Li₂⁵⁺ along a magnetic field of 2.4e10 T

Nuclei of charges 3 and 3 are fixed on the z axis at −0.05 and 0.05, at distances r₁ and r₂ from the electron. In atomic units the nonrelativistic electron has H = ½(p + A)² − 50000 − 3/r₁ − 3/r₂, with A = 50000(−y, x, 0), so B = 100000, and the lowest Landau level is at 0. In the 3D continuum, enclose E, the lowest level with L_z = −2.

Bounds, including those on constants and percentages, are rounded outwards (lower ones down, upper ones up), as are the least and greatest depths. Gaps and percentages come from the printed numbers.

A share 0.0052 of p²/2 holds the united charge's level n = 3 at −2/0.0052, and lowers the Landau level by 150000(1 − √0.9948) ≈ 391, so E ≥ −776.

The Landau level n costs 100000n. Let Vₙ(z) be the attraction's element between levels 0 and n. A unit charge at the origin has V₀ = √50000·[(3 − 4ζ² + 4ζ⁴)g + 6ζ − 4ζ³]/8, with ζ = √50000·|z| and g = √π exp(ζ²) erfc ζ. That peaks at (3/8)√(50000π) ≤ 148.7, where (Vₙ/V₀)² = 1/12, 3/128 and 5/512 for n = 1, 2, 3, and falls as 1/|z| − 0.00003/|z|³. On n ≥ 1, a computed matrix norm gives 1/r ≤ 0.53n√B, so the attraction uses at most 6·0.53/√100000 ≤ 0.011 of those levels' cost. Completing the square on them puts E between the lowest levels of the 1D wells V₀ (of all the nuclei) and
  W = V₀ + Y/0.989,  Y = Σ Vₙχₙ over all n ≥ 1.
Freezing z gives χₙ = Vₙ/(100000n), and Schur's test allows the smoothed χₙ = (100000n + ½p_z²)⁻¹Vₙ. The table's Y is summed from unrounded Vₙ.
z | axial attraction | V₀ | V₁ | V₂ | frozen Y | smoothed Y
0 | 120 | 119 | 0.793 | 0.013 | 6.3e-6 | 6.4e-6
0.05 | ∞ | 476 | 129 | 68 | 0.20 | 0.16
0.052 | 1530 | 450 | 109 | 52 | 0.14 | 0.12
0.054 | 779 | 399 | 76.7 | 30 | 0.064 | 0.065
0.058 | 403 | 304 | 34.3 | 8.6 | 0.012 | 0.014
0.066 | 213 | 195 | 8.68 | 0.98 | 7.6e-4 | 8.9e-4
0.09 | 96.4 | 95.0 | 0.774 | 0.019 | 6.0e-6 | 6.2e-6
0.21 | 30.3 | 30.3 | 0.0156 | 2.3e-5 | 2.4e-9 | 2.4e-9

The nodes of u″ = −q²u, q² = 2(depth + ε), count the levels below ε. Take ε = −189 with the frozen W's greatest depth in each step, and ε = −123 with V₀'s least. Start from u′(0) = 0, by symmetry, and carry q and u′/u unrounded.
z | greatest | q | final u′/u | least | q | final u′/u
0 to 0.022 | 145 | 9.38i | 1.91 | 118 | 3.16i | 0.220
0.022 to 0.032 | 190 | 1.41 | 1.85 | 144 | 6.48 | −0.201
0.032 to 0.039 | 260 | 11.9 | 0.846 | 189 | 11.5 | −1.13
0.039 to 0.044 | 353 | 18.1 | −0.795 | 259 | 16.5 | −2.51
0.044 to 0.049 | 470 | 23.7 | −3.63 | 351 | 21.4 | −4.86
0.049 to 0.055 | 476 | 24.0 | −7.26 | 372 | 22.3 | −8.10
0.055 to 0.06 | 374 | 19.2 | −9.46 | 267 | 17.0 | −9.95
0.06 to 0.067 | 269 | 12.6 | −11.3 | 186 | 11.2 | −11.6
0.067 to 0.08 | 187 | 2.00i | −13.2 | 119 | 2.83i | −13.6
0.08 to 0.1 | 121 | 11.7i | −14.3 | 79.1 | 9.37i | −16.2
Beyond 0.1 the depths 79.4 and 0 add a node if u′/u < −14.8 and −15.7. With 0 and 1 nodes in z > 0, −189 ≤ E ≤ −123.

With fine steps, and χ₁ to χ_N smoothed and used in the trial f(z)(|0⟩ + Σχₙ|n⟩):
N | lower | upper | gap/binding | seconds
0 | −156.212 | −156.187 | 0.016% | 0.6
1 | −156.211 | −156.199 | 0.0077% | 0.6
3 | −156.211 | −156.200 | 0.0070% | 0.6
10 | −156.2108 | −156.2009 | 0.0063% | 0.7
Relative gaps use the electron's binding energy at the best upper bound, 156.2009, or about 4250 eV. The adiabatic approximation, which keeps V₀ alone, has its level between −156.1966 and −156.1871. So the fine steps account for a gap of at most 0.0061%, and that approximation misses between 0.0027% and 0.016% of the binding. The binding energy is overstated 5.0 times by the shared kinetic energy.

The adiabatic state has ⟨V₀⟩ ≈ 190 and √⟨z²⟩ ≈ 0.0659 (uncertified), and rms distance from the axis √(6/100000) ≈ 0.00775.

At spacing R the nuclei repel with 9/R:
R | E from | to | total from | to
0.025 | −220.952 | −220.938 | 139.048 | 139.062
0.05 | −195.152 | −195.139 | −15.152 | −15.139
0.075 | −173.257 | −173.245 | −53.257 | −53.245
0.1 | −156.211 | −156.200 | −66.211 | −66.200
0.15 | −132.839 | −132.830 | −72.839 | −72.830
0.2 | −118.505 | −118.496 | −73.505 | −73.496
0.4 | −97.568 | −97.560 | −75.068 | −75.060
These points don't bracket a minimum. A lone Li²⁺ with L_z = −2 has its lowest level between −88.246 and −88.239, below every total here.